Bosons with three-body repulsion on the square lattice with diagonals at fixed chemical potential: moment bootstrap

Each site of the infinite square lattice with diagonals (both diagonals of every square are bonds) holds any number of bosons, n = b†b. A site has 4 side bonds and 4 diagonal bonds.
H = −Σ_side (b_i†b_j + h.c.) − ¼ Σ_diagonal (b_i†b_j + h.c.) + 8 Σ n_i(n_i − 1) + (16/3) Σ n_i(n_i − 1)(n_i − 2) − 8 Σ n_i.
Bound e, the lowest energy per site over all particle numbers.

Bounds and proved ranges are rounded outwards (lower ends down, upper ends up). Gaps come from the rounded bounds.

For a first lower bound, dropping (b_i − b_j)†(b_i − b_j) ≥ 0 from every bond leaves 8n(n − 1) + (16/3)n(n − 1)(n − 2) − 13n on each site. For n = 0, 1, 2, … this convex function starts 0, −13, −10, 41, so e ≥ −13.

Trial states give the upper bounds −8.923 from a mean-field product with ⟨n⟩ = 1.10 and |⟨b⟩| = 0.79; −8.996 from a product of clusters of 4 sites.

The bootstrap works with the moments of a large periodic lattice's ground state, which stays a ground state when averaged over the space group, complex conjugation and the global phase. Let 1 be a neighbour of site 0 across a side bond and 2 be a neighbour across a diagonal bond, and average over the choices. Then
e = −8⟨n⟩ + 8⟨b†²b²⟩ + (16/3)⟨b†³b³⟩ − 4⟨b₀†b₁⟩ − ⟨b₀†b₂⟩.
Minimizing this under constraints that the ground state obeys gives a lower bound. For any operators O, the matrix ⟨O†O′⟩ is positive (positivity), and ⟨[H, O]⟩ = 0 (stationarity). As no O can lower the energy, the matrix G(O, O′) = ½⟨O†[H, O′] + O′†[H, O]⟩ is positive too (stability). For example,
G(b, b) = 8⟨n⟩ − 16⟨b†²b²⟩ − 16⟨b†³b³⟩ + 4⟨b₀†b₁⟩ + ⟨b₀†b₂⟩
G(b†, b†) = −8 + 24⟨n⟩ + 64⟨b†²b²⟩ + 16⟨b†³b³⟩ − 4⟨b₀†b₁⟩ − ⟨b₀†b₂⟩
G(n, n) = 4⟨b₀†b₁⟩ + ⟨b₀†b₂⟩
G(b², b²) = −64⟨b†³b³⟩ − 32⟨b†⁴b⁴⟩ + 8⟨b₀†²b₀b₁⟩ + 2⟨b₀†²b₀b₂⟩
G(b†b², b†b²) = −8⟨b†²b²⟩ − 104⟨b†³b³⟩ − 96⟨b†⁴b⁴⟩ − 16⟨b†⁵b⁵⟩ + 8⟨b₀†²b₀b₁⟩ + 2⟨b₀†²b₀b₂⟩ + 4⟨b₀†³b₀²b₁⟩ + ⟨b₀†³b₀²b₂⟩
G(b†², b†²) = 384⟨n⟩ + 768⟨b†²b²⟩ + 320⟨b†³b³⟩ + 32⟨b†⁴b⁴⟩ − 16⟨b₀†b₁⟩ − 4⟨b₀†b₂⟩ − 8⟨b₀†²b₀b₁⟩ − 2⟨b₀†²b₀b₂⟩
G(b, b†b²) = −8⟨b†²b²⟩ − 48⟨b†³b³⟩ − 16⟨b†⁴b⁴⟩ + 4⟨b₀†²b₀b₁⟩ + ⟨b₀†²b₀b₂⟩

The first rung is positivity for the operators 1, b₀², b₀³, and b, b† and n on site 0 and its 8 neighbours. Later rungs add stationarity and stability, which grow with the moments in use, and these groups of operators with their adjoints (not counting any that the first rung has):
hops (16 operators): b_i†b_j, n_j on bonds at site 0
far (32 operators): b within two steps
cubics (82 operators): b_i, n_i b_i, n_i b_j, b_i†b_j² on the hops' bonds
pairs (33 operators): b_i², b_i b_j there
quartics (49 operators): b_i†²b_i², b_i†²b_i b_j, n_i n_j there
integers: ⟨O†(n₀ − m)(n₀ − m − 1)O′⟩ is positive, for m = 0…3 and O of degree 2 or less
Each dual certificate is checked in interval arithmetic. Its residual is controlled by a priori bounds ⟨b†ᵏbᵏ⟩ ≤ 1.9, 1.5, 0.69, 0.50, … for k = 1, 2, …, which follow from G(bᵏ, bᵏ) ≥ 0.

Each row keeps the earlier constraints. Where there was a choice, the first column shows the gap that each candidate would leave, and the best was taken. Gaps to −8.996 are relative to the size of the best trial state's hopping energy, which is 3.14.
gap if added | added | moments | largest matrix | e ≥ | gap | seconds (other candidates excluded)
– | first rung | 13 | 10 | −13.782 | 152% | 0.02
– | stationarity and stability | 27 | 10 | −13.782 | 152% | 0.02
hops 43%, far 152%, cubics 27%, pairs 152%, quartics 116%, integers 128% | cubics | 137 | 50 | −9.853 | 27% | 0.1
hops 20%, far 26%, pairs 27%, quartics 21%, integers 22% | hops | 256 | 50 | −9.622 | 20% | 0.2
far 19%, pairs 20%, quartics 16%, integers 18% | quartics | 519 | 75 | −9.509 | 16% | 0.8
far 15%, pairs 16%, integers 14% | integers | 519 | 75 | −9.437 | 14% | 0.7
far 13%, pairs 14% | far | 558 | 75 | −9.406 | 13% | 1
– | pairs | 618 | 75 | −9.379 | 12% | 1
The last rung has 25 stationarity equations. Its gap is 17% without hops, 16% without stability, 15% without cubics, 15% without integers, 15% without quartics, 14% without far, 13% without pairs and 13% without stationarity.

Some optimal moments of the first and last rungs follow. They are uncertified, and quantities at an optimum use their unrounded values. Extremizing a moment on the last rung, with the energy held below the best trial state's, proves a range for it. A dash marks a first-rung moment that isn't in e.
moment | first rung | last rung | proved range
⟨n⟩ | 1.31 | 1.12 | 0.93 to 1.30
⟨b†²b²⟩ | 0.41 | 0.37 | 0.11 to 0.68
⟨b₀†b₁⟩ | 1.31 | 0.69 | 0.38 to 0.89
⟨b₀†b₂⟩ | 1.31 | 0.64 | 0.26 to 0.86
⟨n₀n₁⟩ | – | 1.21 | 0.83 to 1.63
⟨b†³b³⟩ | 0.000 | 0.006 | −0.001 to 0.073
The bounds leave open whether the density is exactly 1. In all, −9.379 ≤ e ≤ −8.996. Fitted to the last rung's moments, the operator A ≈ b₀ + 1.72n₀b₀ − 0.32 Σ_side b_j − 0.23 Σ_diagonal b_j + 0.042n₀ Σ_side b_j + 0.2n₀ Σ_diagonal b_j − 0.3 Σ_side n_j b_j − 0.073 Σ_diagonal n_j b_j has ⟨A†A⟩ = 0.018 before rounding, against 1.1 for its first term alone, so its square is a nearly tight constraint.

With stationarity, stability, cubics, hops and quartics added, at other chemical potentials:
coefficient of Σ n | e ≥ | trial state's e | ⟨n⟩
0 | −1.98 | −1.76 | 0.47 to 0.84
−4 | −5.33 | −4.94 | 0.74 to 1.11
−12 | −14.63 | −13.79 | 1.07 to 1.58
−16 | −20.66 | −19.38 | 1.23 to 1.80